Raising a lower bound with batches of operators: 6 electrons in 6 orbitals of Sc(NH₂)(CH₃)⁺ with its N–H4 bond stretched to 1.35 Å

Sc(NH₂)(CH₃)⁺, bent to 120°, with its N–H4 bond stretched from 1.02 to 1.35 Å. Bond lengths in Å: Sc–N 1.90. We keep 6 electrons in 6 localized RHF/def2-SVP orbitals, and freeze the other 32. Filled in the mean field: 1 = σ(Sc–N), 2 = σ(N–H4), 3 = p(N). Empty: 4 = sd(Sc), 5 = σ*(Sc–N), 6 = σ*(N–H4).

Let a_p and b_p remove an up and a down electron from orbital p, and E_pq = a_p†a_q + b_p†b_q. Then H = Σ h_pq E_pq + ½ Σ (pq|rs) (E_pq E_rs − δ_qr E_ps) is defined by these rounded integrals, with h_pq = h_qp and (pq|rs) = (qp|rs) = (rs|pq). Any others are set to zero. That can drop small repulsion integrals. With that and the rounding, this H is only a model of the active space. Energies are in millihartree.
h11 = −3561, h22 = −3137, h33 = −3076, h44 = −1597, h55 = −1817, h66 = −2546, h12 = −187, h13 = 104, h14 = 62, h15 = 446, h16 = −50, h23 = 31, h24 = 13, h25 = −79, h26 = −544, h34 = 78, h35 = −4, h36 = 2, h45 = 103, h46 = 27, h56 = −13
(11|11) = 719, (11|22) = 461, (11|33) = 552, (11|44) = 282, (11|55) = 395, (11|66) = 443, (22|22) = 603, (22|33) = 458, (22|44) = 206, (22|55) = 262, (22|66) = 581, (33|33) = 568, (33|44) = 244, (33|55) = 319, (33|66) = 436, (44|44) = 349, (44|55) = 360, (44|66) = 193, (55|55) = 471, (55|66) = 247, (66|66) = 616
(12|12) = 38, (13|13) = 74, (15|15) = 72, (16|16) = 31, (23|23) = 26, (26|26) = 169, (36|36) = 18, (45|45) = 28
(11|14) = −22, (11|15) = −122, (11|26) = 145, (11|45) = −29, (22|12) = 49, (22|15) = −79, (22|16) = 32, (22|25) = 27, (22|26) = 43, (22|34) = −18, (33|13) = −30, (33|15) = −93, (33|25) = 16, (33|26) = 131, (33|34) = −21, (33|45) = −19, (44|15) = 37, (44|25) = −21, (44|26) = 27, (44|45) = −49, (55|12) = −17, (55|14) = −22, (55|15) = 28, (55|25) = −26, (55|26) = 58, (55|45) = −66, (66|12) = 39, (66|15) = −82, (66|16) = 27, (66|25) = 28, (66|34) = −18
(12|16) = 32, (13|23) = 16, (13|35) = −16, (15|25) = −16, (15|26) = −42, (15|45) = −17, (23|36) = 19

E₀ is the lowest energy of this finite-basis H for 6 electrons with total spin 0. ⟨H⟩ is linear in the moments γ_pq = ⟨E_pq⟩ and Γ(pq|rs) = ⟨E_pq E_rs⟩ − δ_qr γ_ps, the spin-free one- and two-electron reduced density matrices (RDMs). As H is real, we can take the state to be real, with γ_pq = γ_qp and Γ(pq|rs) = Γ(rs|pq) = Γ(qp|sr). Minimizing ⟨H⟩ over all values of the moments that meet a chosen set of necessary conditions is a semidefinite program, and gives a lower bound (the variational 2-RDM method, or bootstrap).

Our operators are the excitations E_pq, the triplet excitations M_pq = √6 b_p†a_q, the singlet pairs S_pq = b_q a_p + b_p a_q, the triplet pairs T_pq = √6 a_q a_p, the hole pairs S† and T†, and c_p = √2 a_p and c†. The square roots only clear fractions. Averaging a state over all directions of its spin leaves γ and Γ unchanged, so we always do so, for trial states too. Then γ and Γ determine the averages of our operators' products, through ⟨a_p†a_q⟩ = γ_pq/2, ⟨a_p†b_r†b_s a_q⟩ = [2Γ(pq|rs) + Γ(ps|rq)]/6 and ⟨a_p†a_r†a_s a_q⟩ = [Γ(pq|rs) − Γ(ps|rq)]/6, and the same with a and b exchanged.

The N-representability conditions that we impose are:
- Sum rules, two for the number of electrons and one for the total spin: Σ γ_pp = 6, Σ_r Γ(pq|rr) = 5γ_pq and Σ_r Γ(pr|rq) = −γ_pq.
- The square O†O has ⟨O†O⟩ ≥ 0 for every real combination O of the operators in a chosen basis, so that their moment matrix ⟨A†B⟩ is positive semidefinite. It has a block for each type of operator, and the constant 1 counts as type E. Complete blocks give the P (S, T), Q (S†, T†) and G (E, M) conditions.

For a cubic operator O, the three-body terms cancel in the anticommutator {O†, O} = O†O + OO†, which we take as its square. So ⟨{O†, O}⟩ ≥ 0 is one more condition on the same moments (Erdahl). Cubic operators in the basis get blocks of their own, with entries ⟨{A†, B}⟩. The blocks Ec and Ma hold the products E_pq c_r (spin 1/2) and M_pq a_r (spin 3/2), and if complete they give the T2 condition. Sc and Ta hold S_pq c_r (spin 1/2) and T_pq a_r (spin 3/2), and give T1. Not all are independent, as S_pq c_r + S_qr c_p + S_rp c_q = 0.

This H is small enough to diagonalize, so we do that first. To make a trial state, we take the main kets of the exact lowest state, and optimize and round their amplitudes. This trial state, which we don't normalize, gives an upper bound. In its kets, pq creates the singlet pair a_p†b_q† + a_q†b_p†, and pp creates a_p†b_p†.
ψ = 1000|11 22 33⟩ − 167|11 22 34⟩ − 153|11 33 66⟩ − 107|14 22 33⟩ − 48|22 33 55⟩ + 37|11 22 35⟩ + 29|11 25 33⟩ + 24|15 26 33⟩ + 22|11 34 66⟩ + 21|11 22 44⟩ + 20|15 22 33⟩ + 17|15 22 34⟩ − 15|12 33 66⟩ + 15|14 33 66⟩ − 14|11 22 66⟩ − 14|12 33 55⟩ − 14|22 33 66⟩ − 12|11 25 34⟩ − 11|13 22 44⟩ + 11|22 33 45⟩ − 10|11 26 34⟩ − 9|16 22 33⟩ + 9|22 33 44⟩ + 8|13 22 55⟩ + 8|33 55 66⟩ + 6|11 23 46⟩ + 6|11 33 46⟩ − 6|11 33 56⟩ + 6|12 33 46⟩ − 6|14 26 33⟩ + 5|11 22 36⟩ − 5|11 35 66⟩ − 5|14 25 33⟩ − 5|26 33 55⟩ − 4|11 24 33⟩ + 4|16 22 34⟩ − 3|11 23 55⟩ − 3|11 26 33⟩ + 3|11 26 44⟩ − 3|12 33 56⟩ − 3|15 22 44⟩ − 3|15 34 66⟩ + 3|22 33 46⟩ − 2|11 23 56⟩ + 2|11 23 66⟩ + 2|11 25 44⟩ + 2|11 26 35⟩ − 2|11 44 66⟩ − 2|13 26 44⟩ − 2|15 26 34⟩ − 2|16 33 55⟩ − 2|22 33 56⟩ + 2|22 34 55⟩ + 2|22 34 66⟩ − 2|33 45 66⟩ − |11 34 55⟩ + |12 34 66⟩ − |13 25 44⟩ − |13 55 66⟩ − |16 22 35⟩ + |22 35 44⟩ + |24 33 66⟩ + |26 33 44⟩ + |26 34 55⟩
Its energy is U ≈ −12102.286, and its correlation energy, counted from the determinant of its most occupied natural orbitals, is 37. The orbitals hold 1.97, 1.95, 1.94, 0.08, 0.01 and 0.05 electrons. By the gap we mean U minus the lower bound, and by a gain or loss a rise or fall of the lower bound. We also use E₀ to judge our progress and decide when to stop.

We start with every linear and quadratic operator in the basis. The bound is then −12103.621.

For a large molecule, one solve for each operator is too slow, so here we add batches of up to 8. A candidate is an operator or small group that would give its block a negative eigenvalue at the minimizer, and its square is that of the lowest eigenvector. In each round we shortlist up to 80 candidates, by cheap estimates that use ψ. Choices are made before rounding, and ties or very near ties are broken arbitrarily. Gains, losses and computed bounds follow from the rounded gaps, so a very small gain or loss shows as zero. Moments, matrix entries, weights and other diagnostics are each rounded from unrounded values, so they can disagree in the last digits, or show as zero when small. Numbers are computed in floating point unless they are called proved. Proved bounds are rounded outwards, and the windows between them come from the printed numbers, as do percentages. By the minimizer we mean the optimal moments, taken near their analytic centre if they aren't unique.

If a square averages to −v at the minimizer, forcing it up to zero should raise the bound by about kv²/2, where k is its stiffness. A new operator often gains more than that, since it allows other squares too. One extra solve gives the stiffness of every square: 1/k = gᵀ(∇²Φ)⁻¹g, where g is the gradient of that average with respect to the independent moments, and Φ = −μ Σ log det is the interior-point solver's barrier, summed over the blocks and scalar inequalities, at the central path's point with μ = gap/200.

Candidates can overlap, if they push the minimizer the same way. With C_ij = g_iᵀ(∇²Φ)⁻¹g_j, the overlap of two is C_ij/√(C_ii C_jj), and a batch's joint estimate is the maximum of w·v − wᵀCw/2 over weights w ≥ 0. We fill batches in several ways: by violation per operator, by estimate per operator, by whatever adds most to the joint estimate per operator, and by estimate within each of the two most promising blocks, if that gives a full batch that is new. To offset the factors √6, we divide the violations in blocks Ma and Ta by 1.5 before comparing them. We then solve again for each batch and keep the best. The gains of single candidates and pairs are shown only for comparison, and the pairs are mostly those with the lowest and highest overlaps.

The dual solution is a certificate: it writes ⟨H⟩ as the bound plus nonnegative terms, such as weighted squares. A term's slack is its value in ψ, so the slacks add up to the gap and show where the bound, or ψ, falls short. In a tight certificate, an operator's square can therefore have a large weight only if the operator nearly annihilates ψ. A certificate's split into squares isn't unique, so squares that we quote in different places can come from different splits.

Round 1. The gap is 1.335.
Terms with most slack, taking at most one from each block: the square of E26 − 0.56 E15 + 0.26 E33 − 1.17 + … with weight 261 has 0.26; the square of M11 + 0.87 M55 + 0.43 M33 + 0.35 M44 + … with weight 94 has 0.11; the square of S11† + 0.38 S33† − 0.3 S15† + 0.24 S22† + … with weight 92 has 0.08.
The off-diagonal moments that lower the minimizer's energy most, relative to ψ, are γ34 = −0.321 (−0.314 in ψ; coefficient 156 in ⟨H⟩, counting every term with this moment), Γ(15|33) = 0.059 (0.053 in ψ; coefficient −186 in ⟨H⟩), Γ(26|33) = 0.003 (0.007 in ψ; coefficient 262 in ⟨H⟩) and Γ(11|26) = 0.0056 (0.0090 in ψ; coefficient 290 in ⟨H⟩).
The candidates in any of the batches:
add | lowest eigenvector of the enlarged matrix | eigenvalue −v | eigenvector's square in ψ | k | kv²/2 | gain
S11c6, S22c6, S33c6 | S22c6 − 0.1 S33c6 − 0.1 S11c6 | −0.0045 | 0.0025 | 3600 | 0.036 | 0.034
S11c6, S22c6, S33c6, S66c3 | S22c6 − 0.1 S33c6 − 0.1 S11c6 + 0.04 S66c3 | −0.0054 | 0.0020 | 3700 | 0.054 | 0.050
S16c2, S22c5, S36c2 | 0.9 S16c2 + 0.5 S36c2 − 0.06 S22c5 | −0.0016 | 0.0035 | 5500 | 0.007 | 0.008
S16c2, S36c2 | 0.8 S16c2 + 0.6 S36c2 | −0.00087 | 0.0045 | 4700 | 0.002 | 0.002
T12a6 | T12a6 | −0.0011 | 0.0016 | 13000 | 0.008 | 0.010
T34a5 | T34a5 | −0.0011 | 0.0016 | 13000 | 0.008 | 0.010
Some pairs of them:
one | other | overlap | gain from both
S11c6, S22c6, S33c6 | S16c2, S36c2 | −0.07 | 0.044
S16c2, S22c5, S36c2 | T34a5 | 0.32 | 0.013
T12a6 | T34a5 | 1.00 | 0.010
The batches:
filled by | candidates | sum of estimates | joint estimate | gain
most violated | S11c6, S22c6, S33c6; T12a6; T34a5; S16c2, S22c5, S36c2 | 0.059 | 0.047 | 0.054
highest estimates | S11c6, S22c6, S33c6, S66c3; T12a6; T34a5; S16c2, S36c2 | 0.072 | 0.061 | 0.063
best joint estimate | S11c6, S22c6, S33c6, S66c3; T12a6; S16c2, S22c5, S36c2 | 0.069 | 0.064 | 0.071
We keep S11c6, S16c2, S22c5, S22c6, S33c6, S36c2, S66c3 and T12a6.

Round 2. The gap is 1.264.
The candidates in any of the batches:
add | eigenvector | −v | in ψ | k | kv²/2 | gain
S11c2 | 0.9 S16c2 + 0.3 S36c2 − 0.06 S22c5 + 0.011 S11c2 + … | −0.00088 | 0.0028 | 25000 | 0.010 | 0.013
S12c5, S26c1 | 0.6 S26c1 + 0.5 S22c6 − 0.4 S16c2 − 0.3 S36c2 + … | −0.0017 | 0.0032 | 14000 | 0.020 | 0.028
S15c2 | 0.9 S22c6 − 0.4 S16c2 − 0.3 S15c2 − 0.2 S36c2 + … | −0.0010 | 0.0017 | 13000 | 0.007 | 0.012
S22c1 | S22c6 − 0.1 S11c6 − 0.1 S16c2 + 0.011 S22c1 + … | −0.00084 | 0.00088 | 35000 | 0.012 | 0.016
S25c1 | 0.9 S22c6 + 0.2 S25c1 + 0.2 S16c2 + 0.1 S36c2 + … | −0.00088 | 0.0010 | 27000 | 0.010 | 0.015
S25c6 | 0.8 S22c6 + 0.4 S25c6 − 0.4 S16c2 − 0.1 S11c6 + … | −0.0024 | 0.0022 | 5500 | 0.016 | 0.029
S26c1 | 0.8 S22c6 + 0.5 S26c1 − 0.2 S16c2 − 0.1 S36c2 + … | −0.0011 | 0.0023 | 15000 | 0.009 | 0.014
S26c5, S66c1 | 0.9 S22c6 − 0.4 S26c5 − 0.2 S16c2 − 0.1 S66c1 + … | −0.0028 | 0.0015 | 3400 | 0.013 | 0.029
S26c5, S66c1, S66c2, S66c4 | 0.8 S22c6 − 0.5 S26c5 + 0.3 S66c2 − 0.2 S66c1 + … | −0.0043 | 0.0010 | 3300 | 0.031 | 0.058
S35c6 | 0.8 S22c6 − 0.6 S16c2 − 0.2 S36c2 + 0.08 S35c6 + … | −0.00079 | 0.0022 | 23000 | 0.007 | 0.012
S55c6 | 0.9 S22c6 − 0.4 S16c2 − 0.1 S11c6 − 0.022 S55c6 + … | −0.0034 | 0.0029 | 11000 | 0.064 | 0.068
S56c2 | 0.9 S22c6 − 0.4 S16c2 − 0.3 S56c2 − 0.1 S11c6 + … | −0.00089 | 0.0016 | 15000 | 0.006 | 0.011
T12a3, T12a5, T13a5, T14a5 | 0.6 T12a5 − 0.5 T12a6 − 0.4 T14a5 − 0.4 T13a5 + … | −0.0015 | 0.00071 | 11000 | 0.012 | 0.018
T12a5, T14a5 | 0.8 T12a6 + 0.5 T14a5 − 0.4 T12a5 | −0.00067 | 0.0014 | 14000 | 0.003 | 0.006
T23a6, T24a6, T34a6, T45a6 | 0.7 T34a6 − 0.5 T23a6 + 0.5 T24a6 + 0.2 T12a6 + … | −0.0011 | 0.00050 | 13000 | 0.008 | 0.013
Some pairs of them:
one | other | overlap | gain from both
S12c5, S26c1 | S56c2 | 0.09 | 0.036
S25c6 | S26c5, S66c1 | 0.77 | 0.058
S25c6 | S26c5, S66c1, S66c2, S66c4 | 0.74 | 0.076
S26c5, S66c1, S66c2, S66c4 | S56c2 | −0.31 | 0.076
The batches:
filled by | candidates | sum of estimates | joint estimate | gain
most violated | S55c6; S25c6; S26c5, S66c1; S26c1; S15c2; S56c2; S11c2 | 0.125 | 0.073 | 0.117
highest estimates | S55c6; S25c6; S22c1; S25c1; S12c5, S26c1; S11c2; S35c6 | 0.139 | 0.071 | 0.139
best joint estimate | S55c6; S11c2; S26c5, S66c1, S66c2, S66c4; T12a5, T14a5 | 0.108 | 0.087 | 0.137
block Ta only | T12a3, T12a5, T13a5, T14a5; T23a6, T24a6, T34a6, T45a6 | 0.020 | 0.013 | 0.032
We keep S11c2, S12c5, S22c1, S25c1, S25c6, S26c1, S35c6 and S55c6.

Round 3. The gap is 1.125.
Slack in each block or other part of the certificate, leaving out any that rounds to zero: E 0.58, M 0.14, S 0.10, S† 0.14, T 0.02, T† 0.06, Sc 0.09.
The candidates in any of the batches:
add | eigenvector | −v | in ψ | k | kv²/2 | gain
S12c3 | 0.6 S26c1 + 0.4 S12c5 − 0.4 S16c2 − 0.024 S12c3 + … | −0.0011 | 0.0020 | 16000 | 0.010 | 0.016
S12c4 | 0.6 S26c1 − 0.4 S16c2 + 0.3 S12c5 + 0.09 S12c4 + … | −0.00070 | 0.0021 | 21000 | 0.005 | 0.011
S16c5 | 0.9 S16c2 + 0.3 S36c2 + 0.2 S26c1 + 0.1 S16c5 + … | −0.00026 | 0.0013 | 81000 | 0.003 | 0.004
S22c3, S26c4, S56c2, S66c4 | 0.6 S66c3 − 0.4 S26c1 − 0.4 S56c2 − 0.3 S26c4 + … | −0.0033 | 0.0023 | 4300 | 0.023 | 0.050
S22c3, S26c5, S66c4 | 0.6 S26c1 − 0.4 S66c3 − 0.3 S25c1 − 0.3 S16c2 + … | −0.0024 | 0.0025 | 7900 | 0.023 | 0.033
S22c3, S56c2, S66c4 | 0.5 S26c1 − 0.5 S66c3 + 0.4 S56c2 − 0.3 S25c1 + … | −0.0025 | 0.0025 | 5600 | 0.018 | 0.033
S23c1 | 0.6 S25c1 − 0.6 S26c1 + 0.3 S16c2 − 0.023 S23c1 + … | −0.0012 | 0.0019 | 12000 | 0.009 | 0.015
S36c4 | S22c6 − 0.1 S16c2 − 0.1 S11c6 − 0.08 S36c4 + … | −0.00041 | 0.0012 | 40000 | 0.003 | 0.009
S66c2 | 0.6 S66c2 − 0.5 S26c1 + 0.4 S22c6 + 0.2 S16c2 + … | −0.0031 | 0.0021 | 6400 | 0.031 | 0.043
S66c5 | 0.8 S26c1 + 0.5 S22c5 − 0.3 S22c6 + 0.05 S66c5 + … | −0.0022 | 0.0015 | 12000 | 0.029 | 0.033
T12a3, T12a5, T13a5, T24a5 | 0.8 T12a5 − 0.5 T13a5 − 0.3 T12a6 + 0.09 T24a5 + … | −0.0014 | 0.00043 | 9700 | 0.010 | 0.010
T13a6, T23a4, T23a6, T35a6 | 0.9 T23a6 − 0.4 T12a6 − 0.1 T13a6 − 0.1 T35a6 + … | −0.00084 | 0.0011 | 24000 | 0.008 | 0.020
Some pairs of them:
one | other | overlap | gain from both
S12c3 | S12c4 | 0.95 | 0.019
S12c3 | S23c1 | 0.85 | 0.021
S12c4 | S23c1 | 0.80 | 0.019
S22c3, S26c4, S56c2, S66c4 | S36c4 | −0.06 | 0.061
The batches:
filled by | candidates | sum of estimates | joint estimate | gain
most violated | S66c2; S66c5; S23c1; S12c3; S22c3, S56c2, S66c4; S12c4 | 0.102 | 0.049 | 0.109
highest estimates | S66c2; S66c5; S12c3; S23c1; S22c3, S26c5, S66c4; S12c4 | 0.107 | 0.049 | 0.109
best joint estimate | S66c2; S66c5; S36c4; S16c5; S22c3, S26c4, S56c2, S66c4 | 0.089 | 0.059 | 0.142
block Ta only | T12a3, T12a5, T13a5, T24a5; T13a6, T23a4, T23a6, T35a6 | 0.018 | 0.018 | 0.049
We keep S16c5, S22c3, S26c4, S36c4, S56c2, S66c2, S66c4 and S66c5. To see why S22c5 and S66c5 go together, note that (S22c5)†|11 33 66⟩ = (S66c5)†|11 22 33⟩. These kets have amplitudes −153 and 1000 in ψ, so they cancel in the adjoint of S22c5 + 0.15 S66c5. Its square averages to 0.035 in ψ, against 0.21 for S22c5 alone.

Round 4. The gap is 0.983.
Terms with most slack: the square of E26 − 0.76 E15 + 0.34 E33 − 1.58 + … with weight 201 has 0.21; the square of M11 + 0.86 M55 − 0.29 M12 + 0.28 M33 + … with weight 72 has 0.07; the square of S22c6 − 0.82 S26c1 + 0.48 S66c2 − 0.43 S22c5 + … with weight 22 has 0.05.
The candidates in any of the batches:
add | eigenvector | −v | in ψ | k | kv²/2 | gain
S11c3 | 0.7 S66c3 − 0.4 S26c4 − 0.3 S56c2 + 0.013 S11c3 + … | −0.0013 | 0.0013 | 28000 | 0.024 | 0.025
S11c4 | 0.7 S66c3 − 0.4 S26c4 − 0.3 S56c2 − 0.07 S11c4 + … | −0.0012 | 0.0013 | 29000 | 0.021 | 0.024
S11c5 | 0.7 S66c3 − 0.4 S12c5 − 0.4 S26c4 + 0.3 S11c5 + … | −0.0011 | 0.0013 | 32000 | 0.019 | 0.022
S12c3 | 0.6 S22c6 − 0.5 S26c1 + 0.3 S12c5 − 0.016 S12c3 + … | −0.00024 | 0.0012 | 77000 | 0.002 | 0.007
S22c4 | 0.5 S36c2 + 0.5 S22c4 + 0.5 S22c6 − 0.3 S66c3 + … | −0.0014 | 0.0014 | 8500 | 0.008 | 0.016
S23c4 | 0.8 S66c2 + 0.3 S25c1 + 0.2 S25c6 + 0.2 S23c4 + … | −0.0013 | 0.0011 | 19000 | 0.016 | 0.024
S24c3 | 0.8 S66c2 + 0.3 S25c6 + 0.3 S56c2 + 0.2 S24c3 + … | −0.0013 | 0.00088 | 22000 | 0.019 | 0.030
S26c3 | 0.6 S26c1 + 0.4 S36c2 + 0.3 S22c5 + 0.3 S26c3 + … | −0.00048 | 0.00081 | 36000 | 0.004 | 0.008
S33c2 | 0.9 S66c2 + 0.3 S56c2 + 0.3 S25c6 + 0.018 S33c2 + … | −0.0017 | 0.00088 | 17000 | 0.025 | 0.047
S34c2 | 0.9 S66c2 + 0.3 S25c6 + 0.3 S56c2 − 0.09 S34c2 + … | −0.0015 | 0.0010 | 16000 | 0.018 | 0.030
S36c1 | 0.6 S36c2 + 0.5 S16c2 − 0.4 S26c1 − 0.07 S36c1 + … | −0.00033 | 0.0015 | 37000 | 0.002 | 0.007
S46c5 | 0.7 S16c5 − 0.3 S66c3 + 0.3 S16c2 − 0.07 S46c5 + … | −0.0015 | 0.0011 | 20000 | 0.023 | 0.030
S66c1 | 0.6 S56c2 − 0.4 S66c2 − 0.4 S66c1 − 0.3 S22c6 + … | −0.0017 | 0.0011 | 19000 | 0.027 | 0.052
T12a3, T12a5, T13a6, T23a4 | T23a4 + 0.3 T12a5 + 0.1 T13a6 + 0.09 T12a3 + … | −0.0011 | 0.00062 | 15000 | 0.009 | 0.016
T15a6, T24a5, T34a6, T45a6 | 0.9 T15a6 − 0.3 T34a6 + 0.2 T12a6 − 0.1 T24a5 + … | −0.0012 | 0.00064 | 15000 | 0.011 | 0.017
Some pairs of them:
one | other | overlap | gain from both
S11c3 | S11c4 | 0.98 | 0.025
S11c3 | T12a3, T12a5, T13a6, T23a4 | −0.13 | 0.047
S11c4 | S36c1 | 0.08 | 0.031
T12a3, T12a5, T13a6, T23a4 | T15a6, T24a5, T34a6, T45a6 | 0.96 | 0.018
The batches:
filled by | candidates | sum of estimates | joint estimate | gain
most violated | S33c2; S66c1; S46c5; S34c2; S22c4; S24c3; S11c3; S23c4 | 0.160 | 0.084 | 0.189
highest estimates | S66c1; S33c2; S46c5; S11c3; S11c4; S11c5; S24c3; S34c2 | 0.176 | 0.084 | 0.177
best joint estimate | S66c1; S33c2; S11c3; S46c5; S36c1; S12c3; S26c3; S22c4 | 0.115 | 0.088 | 0.208
block Ta only | T15a6, T24a5, T34a6, T45a6; T12a3, T12a5, T13a6, T23a4 | 0.020 | 0.010 | 0.018
We keep S11c3, S12c3, S22c4, S26c3, S33c2, S36c1, S46c5 and S66c1.

Round 5. The gap is 0.775.
Slack by part: E 0.37, M 0.10, S 0.03, S† 0.08, T 0.01, T† 0.02, Sc 0.17.
The candidates in any of the batches:
add | eigenvector | −v | in ψ | k | kv²/2 | gain
S13c4 | 0.5 S56c2 − 0.5 S66c1 − 0.4 S66c2 − 0.1 S13c4 + … | −0.00055 | 0.00059 | 140000 | 0.021 | 0.034
S14c3 | 0.5 S56c2 − 0.5 S66c1 − 0.5 S66c2 − 0.1 S14c3 + … | −0.00050 | 0.00059 | 150000 | 0.019 | 0.029
S16c4 | 0.6 S66c3 − 0.4 S26c4 + 0.3 S16c5 − 0.3 S16c4 + … | −0.00074 | 0.00070 | 25000 | 0.007 | 0.013
S24c5 | 0.6 S56c2 + 0.5 S66c2 − 0.3 S12c5 + 0.08 S24c5 + … | −0.00034 | 0.00061 | 46000 | 0.003 | 0.008
S33c1 | 0.5 S56c2 − 0.5 S66c1 − 0.4 S66c2 − 0.01 S33c1 + … | −0.00063 | 0.00061 | 140000 | 0.028 | 0.041
S33c4 | 0.6 S56c2 − 0.5 S66c1 − 0.5 S66c2 + 0.08 S33c4 + … | −0.00054 | 0.00060 | 210000 | 0.031 | 0.035
S33c5 | 0.6 S26c1 + 0.4 S56c2 − 0.4 S66c2 − 0.09 S33c5 + … | −0.00026 | 0.00086 | 110000 | 0.004 | 0.009
S34c1 | 0.5 S56c2 − 0.5 S66c1 − 0.4 S66c2 + 0.05 S34c1 + … | −0.00053 | 0.00059 | 150000 | 0.021 | 0.032
S34c6 | 0.5 S36c4 − 0.4 S16c5 + 0.3 S56c2 + 0.3 S34c6 + … | −0.00040 | 0.00053 | 77000 | 0.006 | 0.016
S44c2 | 0.8 S66c2 + 0.3 S22c6 + 0.2 S66c3 − 0.024 S44c2 + … | −0.00010 | 0.00065 | 200000 | 0.001 | 0.003
S46c1, S56c1 | 0.5 S16c5 − 0.5 S56c1 + 0.3 S66c3 − 0.3 S66c2 + … | −0.0013 | 0.00065 | 22000 | 0.019 | 0.033
S55c2 | 0.7 S66c2 − 0.5 S16c5 + 0.3 S66c1 + 0.07 S55c2 + … | −0.00060 | 0.0011 | 61000 | 0.011 | 0.018
T13a6, T23a4, T23a6, T35a6 | 0.9 T23a6 − 0.3 T12a6 − 0.1 T13a6 − 0.1 T23a4 + … | −0.00056 | 0.0011 | 43000 | 0.007 | 0.009
T15a6, T24a5, T34a6, T45a6 | 0.9 T15a6 − 0.4 T34a6 + 0.1 T12a6 − 0.09 T24a5 + … | −0.00034 | 0.00041 | 30000 | 0.002 | 0.003
Some pairs of them:
one | other | overlap | gain from both
S13c4 | S34c1 | 0.95 | 0.041
S14c3 | S34c1 | 0.97 | 0.041
S16c4 | S44c2 | 0.06 | 0.016
S16c4 | T15a6, T24a5, T34a6, T45a6 | −0.15 | 0.018
The batches:
filled by | candidates | sum of estimates | joint estimate | gain
most violated | S16c4; S46c1, S56c1; S33c1; S55c2; S13c4; S33c4; S34c1 | 0.138 | 0.049 | 0.114
highest estimates | S33c4; S33c1; S13c4; S34c1; S14c3; S55c2; S46c1, S56c1 | 0.150 | 0.047 | 0.102
best joint estimate | S33c4; S46c1, S56c1; S33c5; S16c4; S34c6; S24c5; S44c2 | 0.071 | 0.055 | 0.105
block Ta only | T13a6, T23a4, T23a6, T35a6; T15a6, T24a5, T34a6, T45a6 | 0.009 | 0.009 | 0.016
We keep S13c4, S16c4, S33c1, S33c4, S34c1, S46c1, S55c2 and S56c1.

Round 6. The gap is 0.661.
Terms with most slack: the square of E15 − 0.94 E26 − 0.44 E22 + 2.05 + … with weight 160 has 0.20; the square of S26c1 + 0.48 S22c5 − 0.38 S66c2 − 0.35 S22c6 + … with weight 50 has 0.05.
The candidates in any of the batches:
add | eigenvector | −v | in ψ | k | kv²/2 | gain
S15c4, S45c1, S55c1, S55c4 | 0.8 S55c1 − 0.3 S66c1 + 0.2 S15c4 − 0.2 S45c1 + … | −0.0019 | 0.00094 | 21000 | 0.038 | 0.063
S23c5 | 0.6 S16c5 + 0.5 S66c2 − 0.4 S56c1 + 0.1 S23c5 + … | −0.00019 | 0.00046 | 54000 | 0.001 | 0.004
S34c6 | 0.6 S36c4 − 0.5 S16c5 + 0.4 S66c2 + 0.3 S34c6 + … | −0.00029 | 0.00033 | 86000 | 0.004 | 0.009
S36c5 | 0.5 S36c5 + 0.5 S56c1 − 0.3 S16c5 + 0.3 S35c6 + … | −0.00042 | 0.00039 | 48000 | 0.004 | 0.010
S44c2 | 0.7 S66c2 − 0.4 S16c5 + 0.3 S56c1 − 0.025 S44c2 + … | −0.00010 | 0.00046 | 210000 | 0.001 | 0.004
S45c6 | 0.6 S56c1 + 0.4 S66c2 − 0.3 S25c6 + 0.09 S45c6 + … | −0.00065 | 0.00054 | 31000 | 0.007 | 0.015
S46c3 | 0.5 S16c5 + 0.5 S46c3 − 0.4 S66c2 − 0.4 S36c4 + … | −0.00042 | 0.00049 | 34000 | 0.003 | 0.009
S56c3 | 0.6 S56c1 − 0.5 S56c3 − 0.3 S16c5 − 0.2 S25c6 + … | −0.00045 | 0.00041 | 41000 | 0.004 | 0.010
S56c4 | 0.6 S56c1 + 0.4 S66c2 − 0.3 S25c6 − 0.09 S56c4 + … | −0.00066 | 0.00054 | 31000 | 0.007 | 0.015
Some pairs of them:
one | other | overlap | gain from both
S15c4, S45c1, S55c1, S55c4 | S23c5 | −0.07 | 0.067
S23c5 | S46c3 | 0.05 | 0.012
S36c5 | S56c3 | 0.98 | 0.010
S45c6 | S56c4 | 1.00 | 0.015
The batches:
filled by | candidates | sum of estimates | joint estimate | gain
most violated | S56c4; S45c6; S15c4, S45c1, S55c1, S55c4; S56c3; S46c3 | 0.059 | 0.046 | 0.086
highest estimates | S15c4, S45c1, S55c1, S55c4; S56c4; S45c6; S36c5; S56c3 | 0.060 | 0.044 | 0.079
best joint estimate | S15c4, S45c1, S55c1, S55c4; S36c5; S34c6; S23c5; S44c2 | 0.048 | 0.049 | 0.089
We keep S15c4, S23c5, S34c6, S36c5, S44c2, S45c1, S55c1 and S55c4. Note that (S55c1)†|14 22 33⟩ = −(S55c4)†|11 22 33⟩. These kets have amplitudes −107 and 1000 in ψ, so they cancel in the adjoint of S55c1 − 0.11 S55c4. Its square averages to 0.0083 in ψ, against 0.093 for S55c1 alone.

Round 7. The gap is 0.572.
Slack by part: E 0.27, M 0.05, S 0.02, S† 0.04, T 0.01, T† 0.01, Sc 0.17.
The candidates in any of the batches:
add | eigenvector | −v | in ψ | k | kv²/2 | gain
S13c6 | 0.5 S36c4 + 0.4 S16c5 + 0.3 S36c5 + 0.08 S13c6 + … | −0.00025 | 0.00044 | 88000 | 0.003 | 0.006
S15c3 | 0.4 S16c5 + 0.4 S36c2 − 0.4 S13c4 + 0.2 S15c3 + … | −0.00021 | 0.00049 | 120000 | 0.003 | 0.007
S16c3 | 0.5 S36c4 + 0.4 S16c5 + 0.3 S36c5 − 0.08 S16c3 + … | −0.00026 | 0.00045 | 85000 | 0.003 | 0.006
S24c5 | 0.6 S12c5 − 0.4 S55c1 + 0.3 S36c2 − 0.1 S24c5 + … | −0.00034 | 0.00067 | 50000 | 0.003 | 0.006
S24c6 | 0.6 S24c6 + 0.3 S26c1 + 0.3 S16c5 − 0.3 S56c2 + … | −0.00026 | 0.00036 | 50000 | 0.002 | 0.006
S25c4 | 0.6 S55c1 + 0.4 S36c2 − 0.3 S25c1 + 0.1 S25c4 + … | −0.00023 | 0.00060 | 120000 | 0.003 | 0.008
S33c5 | 0.5 S16c5 − 0.3 S55c1 − 0.3 S36c2 − 0.2 S33c5 + … | −0.00038 | 0.00071 | 25000 | 0.002 | 0.007
S34c5 | 0.5 S66c2 + 0.3 S45c1 + 0.3 S15c4 + 0.2 S34c5 + … | −0.00029 | 0.00032 | 91000 | 0.004 | 0.009
S35c4 | 0.5 S66c2 + 0.3 S55c1 − 0.3 S35c4 − 0.3 S26c4 + … | −0.00029 | 0.00034 | 110000 | 0.005 | 0.010
S44c1 | 0.7 S55c1 − 0.3 S26c1 − 0.2 S45c1 + 0.09 S44c1 + … | −0.00019 | 0.00085 | 110000 | 0.002 | 0.006
S45c2 | 0.7 S55c1 − 0.3 S66c1 − 0.3 S12c5 − 0.09 S45c2 + … | −0.00033 | 0.00059 | 160000 | 0.009 | 0.016
T12a4, T12a5, T13a5, T23a5 | 0.9 T13a5 − 0.3 T23a5 − 0.2 T12a4 − 0.2 T12a5 + … | −0.00052 | 0.00026 | 34000 | 0.005 | 0.006
T13a6, T14a6, T24a6, T35a6 | 0.9 T24a6 + 0.3 T14a6 − 0.2 T35a6 − 0.08 T12a6 + … | −0.00054 | 0.00022 | 33000 | 0.005 | 0.006
Some pairs of them:
one | other | overlap | gain from both
S13c6 | S16c3 | 1.00 | 0.006
S16c3 | S25c4 | 0.11 | 0.014
S16c3 | T12a4, T12a5, T13a5, T23a5 | −0.11 | 0.012
T12a4, T12a5, T13a5, T23a5 | T13a6, T14a6, T24a6, T35a6 | 0.90 | 0.009
The batches:
filled by | candidates | sum of estimates | joint estimate | gain
most violated | S33c5; S24c5; S45c2; S34c5; S35c4; S24c6; S16c3; S13c6 | 0.031 | 0.016 | 0.051
highest estimates | S45c2; S35c4; S34c5; S25c4; S24c5; S13c6; S16c3; S15c3 | 0.033 | 0.016 | 0.047
best joint estimate | S45c2; S35c4; S13c6; S44c1; T12a4, T12a5, T13a5, T23a5 | 0.024 | 0.021 | 0.045
block Ta only | T13a6, T14a6, T24a6, T35a6; T12a4, T12a5, T13a5, T23a5 | 0.010 | 0.005 | 0.009
We keep S13c6, S16c3, S24c5, S24c6, S33c5, S34c5, S35c4 and S45c2.

Round 8. The gap is 0.521.
The candidates in any of the batches:
add | eigenvector | −v | in ψ | k | kv²/2 | gain
S11c5 | 0.6 S11c5 − 0.3 S12c5 + 0.3 S16c2 − 0.3 S56c1 + … | −0.00034 | 0.00043 | 34000 | 0.002 | 0.007
S13c2 | 0.4 S25c1 − 0.4 S12c5 − 0.3 S45c1 + 0.021 S13c2 + … | −0.00030 | 0.00041 | 82000 | 0.004 | 0.009
S13c5 | 0.5 S12c5 + 0.4 S16c5 − 0.3 S13c5 + 0.3 S45c1 + … | −0.00027 | 0.00052 | 77000 | 0.003 | 0.008
S13c5, S44c1, S44c5 | 0.6 S55c1 − 0.5 S45c1 + 0.3 S44c1 + 0.2 S34c5 + … | −0.00062 | 0.00051 | 44000 | 0.008 | 0.032
S14c2 | 0.4 S25c1 − 0.4 S45c1 − 0.3 S12c5 − 0.1 S14c2 + … | −0.00025 | 0.00040 | 88000 | 0.003 | 0.007
S15c3 | 0.4 S36c2 − 0.4 S13c4 + 0.3 S16c2 + 0.2 S15c3 + … | −0.00016 | 0.00041 | 190000 | 0.002 | 0.006
S23c1 | 0.4 S25c1 − 0.4 S12c5 − 0.3 S45c1 − 0.021 S23c1 + … | −0.00030 | 0.00041 | 81000 | 0.004 | 0.009
S23c4 | 0.4 S25c1 − 0.4 S12c5 − 0.3 S45c1 + 0.2 S23c4 + … | −0.00026 | 0.00038 | 79000 | 0.003 | 0.008
S24c3 | 0.6 S22c6 − 0.3 S26c3 − 0.3 S36c2 − 0.3 S24c3 + … | −0.00014 | 0.00027 | 110000 | 0.001 | 0.005
S35c1 | 0.4 S13c4 − 0.4 S36c2 − 0.4 S16c2 + 0.3 S35c1 + … | −0.00028 | 0.00036 | 92000 | 0.004 | 0.009
S44c1, S44c5 | 0.6 S55c1 − 0.5 S45c1 − 0.3 S25c1 + 0.3 S44c1 + … | −0.00055 | 0.00046 | 35000 | 0.005 | 0.019
S45c6 | 0.6 S56c1 − 0.4 S16c5 − 0.3 S46c1 + 0.09 S45c6 + … | −0.00028 | 0.00031 | 80000 | 0.003 | 0.008
S55c3 | 0.5 S55c1 − 0.4 S66c3 + 0.3 S16c5 − 0.3 S55c3 + … | −0.00025 | 0.00049 | 57000 | 0.002 | 0.005
S56c4 | 0.6 S56c1 − 0.4 S16c5 − 0.3 S46c1 − 0.09 S56c4 + … | −0.00028 | 0.00032 | 77000 | 0.003 | 0.008
T12a4, T13a5, T23a5, T24a5 | 0.9 T13a5 − 0.3 T23a5 − 0.2 T12a4 + 0.03 T24a5 + … | −0.00041 | 0.00022 | 32000 | 0.003 | 0.005
T13a4, T14a6, T24a6, T35a6 | 0.9 T24a6 + 0.3 T14a6 − 0.3 T13a4 − 0.2 T35a6 + … | −0.00045 | 0.00034 | 30000 | 0.003 | 0.004
Some pairs of them:
one | other | overlap | gain from both
S13c2 | S23c1 | 1.00 | 0.009
S14c2 | S35c1 | 0.46 | 0.013
S45c6 | S56c4 | 1.00 | 0.008
S55c3 | S56c4 | −0.06 | 0.013
The batches:
filled by | candidates | sum of estimates | joint estimate | gain
most violated | S11c5; S23c1; S13c2; S56c4; S35c1; S45c6; S44c1, S44c5 | 0.025 | 0.011 | 0.046
highest estimates | S13c2; S23c1; S35c1; S45c6; S56c4; S13c5; S23c4; S14c2 | 0.027 | 0.008 | 0.030
best joint estimate | S13c2; S13c5, S44c1, S44c5; S55c3; S15c3; S45c6; S24c3 | 0.020 | 0.016 | 0.058
block Ta only | T13a4, T14a6, T24a6, T35a6; T12a4, T13a5, T23a5, T24a5 | 0.006 | 0.003 | 0.010
We keep S13c2, S13c5, S15c3, S24c3, S44c1, S44c5, S45c6 and S55c3. Note that (S45c1)†|14 22 33⟩ = 0.5 (S44c5)†|11 22 33⟩. These kets have amplitudes −107 and 1000 in ψ, so they cancel in the adjoint of S45c1 + 0.053 S44c5. Its square averages to 0.0084 in ψ, against 0.029 for S45c1 alone.

With 64 operators added, the bound is −12102.749 and the gap is 0.463. We stop here to keep the program small.

To judge what completing one block would gain, we can add up kv²/2 over the negative eigenvectors that it would have at the last minimizer:
block | lowest eigenvalue | Σ kv²/2 | gain
Ec | −0.0024 | 0.48 | 0.354
Ma | −0.00094 | 0.14 | 0.089
Sc | −0.00080 | 0.017 | 0.039
Ta | −0.00051 | 0.013 | 0.013
Completing every cubic block would leave a gap of 0.109.

The sum-of-squares certificate for the conditions that we chose, rounded to rational numbers and verified in exact arithmetic, proves E₀ ≥ −12102.750. These are some of its main squares:
weight | operator | slack
238 | S36c1 + S13c6 + S16c3 + … | <0.0001
85 | S56c2 + 0.67 S25c6 − 0.53 S66c1 + 0.2 S26c4 + … | 0.021
37 | S45c1 − 0.73 S55c1 + 0.38 S24c6 + 0.34 S66c3 + … | 0.027
32 | S66c2 + 0.7 S22c6 + 0.35 S13c5 + 0.33 S66c1 + … | 0.017
21 | S36c2 − 0.7 S13c4 + 0.64 S16c2 + 0.49 S36c5 + … | 0.020
18 | S36c4 + 0.56 S34c6 − 0.52 S13c5 − 0.4 S22c6 + … | 0.007
Since S36c4 takes an electron from the nearly empty σ*(N–H4), and its adjoint puts an electron into the nearly full p(N), both nearly annihilate ψ, and its square averages to only 0.059 there.

With the trial state, we have proved −12102.750 ≤ E₀ ≤ −12102.285, a window of 0.465, or 1.3% of ψ's correlation energy. Our earlier diagonalization gave E₀ ≈ −12102.366, so the lower bound is off by 0.384 and the upper by 0.081.